Bounds from closed walks for the mass-imbalanced Hubbard model on the chain of edge-sharing hexagons at n = 1

Spin-½ electrons move on an infinite one-dimensional lattice with sites A, B, C and D in each cell. Each cell's bonds, with the far end's cell offset in brackets, are of two types:
  α (legs): A–B, C–D, B–A(1), D–C(1)
  β (rungs): A–C
Coordination numbers are 3 for A and C, and 2 for B and D.

  H = Σ_bonds [−t↑ T↑_ij − t↓ T↓_ij] + Σ_sites U d_i,

with T↑_ij = c†_i↑ c_j↑ + h.c., T↓_ij = c†_i↓ c_j↓ + h.c., n_i = n_i↑ + n_i↓ and d_i = n_i↑ n_i↓. Here t↑ = 1, t↓ = 0.2 and U = 6. There is n = 1 electron per site, with any magnetization, and e is the ground-state energy per site. What do closed walks prove about e and ⟨d⟩?

Bounds are rounded outwards (lower ones down, upper ones up). Gaps come from the printed bounds, as does the percentage after “at least”, which is rounded down.

The Langer–Mattis bound. The lattice is bipartite, with A and D on one side and B and C on the other, so averaging over particle–hole conjugation makes every ⟨n_iσ⟩ = ½. Then b_iσ = (2n_i,−σ − 1)c_iσ has {b, b†} = 1 and ⟨{c, b†}⟩ = 0, so c and b obey Pauli's principle as two orbitals would. Since d = (c†b + b†c)/4 + n_σ/2, H is quadratic in them apart from U/4 per site, and a level ε of the spin-up hopping matrix gives the block [[ε, 1.25], [1.25, 0]] for spin up and 0.2 times that for spin down, with U shared in the ratio of the hoppings. Filling the negative levels gives
  e ≥ 1.5 − avg √(0.36ε² + 2.25),
where avg is the mean over that matrix's spectrum. Freezing the down spins on either sublattice, with equal probability, puts the up spins in a staggered potential ±3, so
  e ≤ 1.5 − avg √(0.25ε² + 2.25).

At wave number k the levels solve ε⁴ − (5 + 4 cos k)ε² + 6 + 8 cos k + 2 cos 2k = 0. Let w count the walks of j steps to each site. Then Σw², averaged over the start, is M_2j = avg ε^2j.
  From A (and likewise C), by j:
    1: 1 on B(−1), B, C. Σw² = 3.
    2: 3 on A; 1 on A(−1), D(−1), D, A(1). Σw² = 13.
    3: 5 on C; 4 on B(−1), B; 2 on C(−1), C(1); 1 on B(−2), B(1). Σw² = 67.
    4: 13 on A; 7 on A(−1), D(−1), D, A(1); 2 on D(−2), D(1); 1 on A(−2), A(2). Σw² = 375.
    5: 27 on C; 20 on B(−1), B; 16 on C(−1), C(1); 8 on B(−2), B(1); 3 on C(−2), C(2); 1 on B(−3), B(2). Σw² = 2189.
    6: 67 on A; 44 on A(−1), A(1); 43 on D(−1), D; 19 on D(−2), D(1); 12 on A(−2), A(2); 3 on D(−3), D(2); 1 on A(−3), A(3). Σw² = 13089.
  From B (and likewise D), by j:
    1: 1 on A, A(1). Σw² = 2.
    2: 2 on B; 1 on B(−1), C, B(1), C(1). Σw² = 8.
    3: 4 on A, A(1); 2 on D; 1 on A(−1), D(−1), D(1), A(2). Σw² = 40.
    4: 8 on B; 7 on C, C(1); 5 on B(−1), B(1); 2 on C(−1), C(2); 1 on B(−2), B(2). Σw² = 222.
    5: 20 on A, A(1); 14 on D; 9 on D(−1), D(1); 8 on A(−1), A(2); 2 on D(−2), D(2); 1 on A(−2), A(3). Σw² = 1296.
    6: 43 on C, C(1); 40 on B; 28 on B(−1), B(1); 19 on C(−1), C(2); 9 on B(−2), B(2); 3 on C(−2), C(3); 1 on B(−3), B(3). Σw² = 7770.
So M_2 = (2 × 3 + 2 × 2)/4 = 2.5, M_4 = (2 × 13 + 2 × 8)/4 = 10.5, M_6 = (2 × 67 + 2 × 40)/4 = 53.5, M_8 = (2 × 375 + 2 × 222)/4 = 298.5, M_10 = 1742.5 and M_12 = 10429.5.

In x = ε², the square root has negative even derivatives and positive odd ones. So Gauss's quadrature overestimates its mean, and Radau's, with an extra node at x = 0, underestimates it.
  One Gauss node, at M_2: e ≥ 1.5 − √(0.36 × 2.5 + 2.25) ≥ −0.2749.
  One Radau node, at M_4/M_2 = 4.2 with weight M_2²/M_4 = 25/42: 1.5 − (17/42) × 1.5 − (25/42)√(0.25 × 4.2 + 2.25) gives e ≤ −0.1884.
More nodes are zeros of the orthogonal polynomials P_(j+1) = εP_j − a_j P_(j−1), with a_j = 2.5, 1.7, 188/85, 1150/799, 2907/2162, 26461/13110. Each sum is of weight × square root, and its bound is certified from unrounded values.
  Gauss, to M_6: 17x² − 109x + 94 = 0 at 1.02683 and 5.38493; 0.66197 × 1.61854 + 0.33803 × 2.04660 ≈ 1.76324, so e ≥ −0.2633.
  Radau, to M_8: 47x² − 369x + 544 = 0 at 1.96713 and 5.88393; 0.21140 × 1.50000 + 0.54638 × 1.65583 + 0.24222 × 1.92898 ≈ 1.68905, so e ≤ −0.1890.
  Gauss, to M_10: 46x³ − 423x² + 929x − 342 = 0 at 0.45945, 2.66560 and 6.07060; 0.39109 × 1.55416 + 0.40415 × 1.79154 + 0.20476 × 2.10604 ≈ 1.76310, so e ≥ −0.2631.
  Radau, to M_12: 285x³ − 3196x² + 10272x − 8777 = 0 at 1.36047, 3.64749 and 6.20607; 0.16036 × 1.50000 + 0.43969 × 1.60938 + 0.22680 × 1.77817 + 0.17315 × 1.94975 ≈ 1.68906, so e ≤ −0.1890.
Walks of 16, 24 or 32 steps give −0.2631 ≤ e ≤ −0.1890, in <0.1 s. By Radau's rule the lower formula is at most −0.2630.

Anderson's bound instead spreads one cell of H − μN over equivalent terms of an operator h on the sites A0 B0 A1 B1 C1 A2, numbered from 1, and takes its lowest level over all particle numbers. Sites are named by position, so B1 is site B of cell 1. The best weights, at μ = 3, round to
  h = −0.197(T↓_12 + T↓_46)/2 − 0.603(T↓_23 + T↓_34)/2 − 0.2 T↓_35 − 0.889(T↑_12 + T↑_46)/2 − 3.111(T↑_23 + T↑_34)/2 − T↑_35 − 0.05(d_1 + d_6)/2 + 11.714 d_3 + 0.336 d_5 + 12(d_2 + d_4)/2 + 0.025(n_1 + n_6)/2 − 5.857 n_3 − 0.168 n_5 − 6(n_2 + n_4)/2.
With 0, 1, 2, … electrons the lowest levels are about 0.00, −7.17, −10.23, −12.63, −12.893, −12.892, −12.893, −12.892, −12.893, −12.63, −10.23, −7.17, 0.00. The proved minimum gives e ≥ [−12.8928 + 3 × 4]/4 = −0.2232.
Below, U varies, and the best bounds' gap is relative to |upper bound|. The upper bound is the better of the frozen state and a staggered Fermi sea.
U | Langer–Mattis | cluster | upper bound | gap
1.5 | −0.5754 | −0.5973 | −0.4821 | 19%
3 | −0.4216 | −0.4030 | −0.3151 | 28%
6 | −0.2631 | −0.2232 | −0.1890 | 18%
12 | −0.1443 | −0.1145 | −0.1013 | 13%
24 | −0.0743 | −0.0576 | −0.0517 | 11%
The cluster is better at U = 3, 6, 12 and 24. At large U the two formulas tend to −1.8/|U| and −1.25/|U|.

At U = 6, a matrix-product state of bond dimension 100 improves the upper bound to −0.2084, so at least 26% of the gap between the two 32-step bounds lies on the upper side. Thus −0.2232 ≤ e ≤ −0.2084. The lower bound comes from the cluster, as worked above. Since e is concave in U with slope ⟨d⟩, the chord to U = 12 gives ⟨d⟩ ≥ (−0.1145 + 0.2084)/6 ≥ 0.015, and that to U = 3 gives ⟨d⟩ ≤ (−0.2084 + 0.4030)/3 ≤ 0.065. Uncertified, the lower formula's slope is 0.035, and the best trial state has 0.030.